Ground state of 24 particles with the Riesz repulsion 1/r⁴ in a hard-walled ball

24 identical classical particles are confined to the ball ρ ≤ 1 in 3 dimensions. Each of the 276 pairs adds v = 1/r⁴, with r the straight-line distance. Enclose the lowest energy E₀ over all configurations.

Bounds, including the cost of any other n, are rounded outwards (lower ones down, upper ones up). Gaps come from the printed bounds, and shares of the gap are rounded so that they add up.

The tangent in r² at r = 1.44 gives v ≥ 0.6977 − 0.22432r² (rounded outwards). All points lie in a ball of squared radius 1, so Σ_pairs r² ≤ 576, and E₀ ≥ 63.

The best of 600 numerical descents (point group D3), with its particles grouped by ρ, and with distances and energies from the unrounded positions:
particles | ρ | nearest r | Σv within
1 | 0 | 1 | 0
23 | 1 | 0.7 to 0.74 | 216.86
Pairs between rows add 23.00. The total, verified and rounded up, gives E₀ ≤ 239.9.

Let K(x, x′) = Σ_m K_m(ρ, ρ′) P_m(cos γ), with Legendre polynomials of the angle γ at the centre. If each K_m is a positive semidefinite form in a few functions of ρ, then Σ_ij K, with i = j included, is a sum of squares. Subtracting it and sharing the one-body terms among the pairs gives E₀ ≥ 276 min [v − 2K(x, x′) + W(x) + W(x′)] with W = −K(x, x)/23. With functions adapted to the trial configuration above, a semidefinite program picks K at sampled positions, and the minimum is then bounded rigorously on small cells that cover all positions. Its dual, the relaxed optimum, is a pair distribution that no configuration need have. The table gives its (uncertified) particle count and mean ρ in zones cut midway between the rows above, omitting zones with under 0.01 and merging neighbours whose means nearly coincide. Gaps are relative to 24a|v′(a)| = 346, with a = 0.726 the median nearest distance.
functions for m = 0, 1, … | relaxed optimum | lower bound | gap | seconds
3 1 1 1 | 24 at 1 | 152.2 | 25% | 3.7
4 2 2 1 1 1 | 1 at ≈0, 23 at 1 | 218.6 | 6.2% | 3.9
5 3 2 2 2 1 1 1 | 1 at ≈0, 23 at 1 | 233.9 | 1.7% | 4.9
5 4 3 3 2 2 1 1 1 1 1 | 1 at ≈0, 23 at 1 | 234.0 | 1.7% | 4.7
6 4 4 3 3 2 3 2 2 1 1 1 1 | 1 at ≈0, 23 at 1 | 234.6 | 1.5% | 5.4

A harmonic costs nothing on a thin shell where its own sum vanishes. On the trial's largest row, the unrounded angles give Σ_ij P_m(cos γ) = 0, 0.06, 0.1, 0.27, 0.08, 0.47, 5.43, 68.52, 81.19, 13.5, 3.02, 1.92 for m = 1 to 12. Of the best kernel's gap of 5.3 (with shares from unrounded values), 33% is the trial's Σ_ij K, led by m = 7 (10%), m = 4 (7%), m = 10 (4%) and m = 3 (4%). Passing from sampled positions to whole cells loses 4%, and the rest is pairs above the minimum.

The number n of particles with ρ < 0.5 is 1 in the trial and 1 in the best kernel's relaxed optimum. Once n is fixed, pairs with two, one or no particles there can have separate minima. For n = 1 a new kernel gives 23 × 0.8251 + 253 × 0.8523 ≥ 234.6. One more kernel is made for n = 0 and one for n = 2 to 24 together (19 s in all), and each n takes the best bound from any kernel, the earlier ones included:
n | E, at least
0 | 240.9
1 | 234.6
2 | 244.5
3 | 257.3
4 to 24 | 270.9
Every ground state thus has n = 1, and any other n costs at least 1 more. In all, 234.6 ≤ E₀ ≤ 239.9, a gap of 1.5% against the tangent's 51%.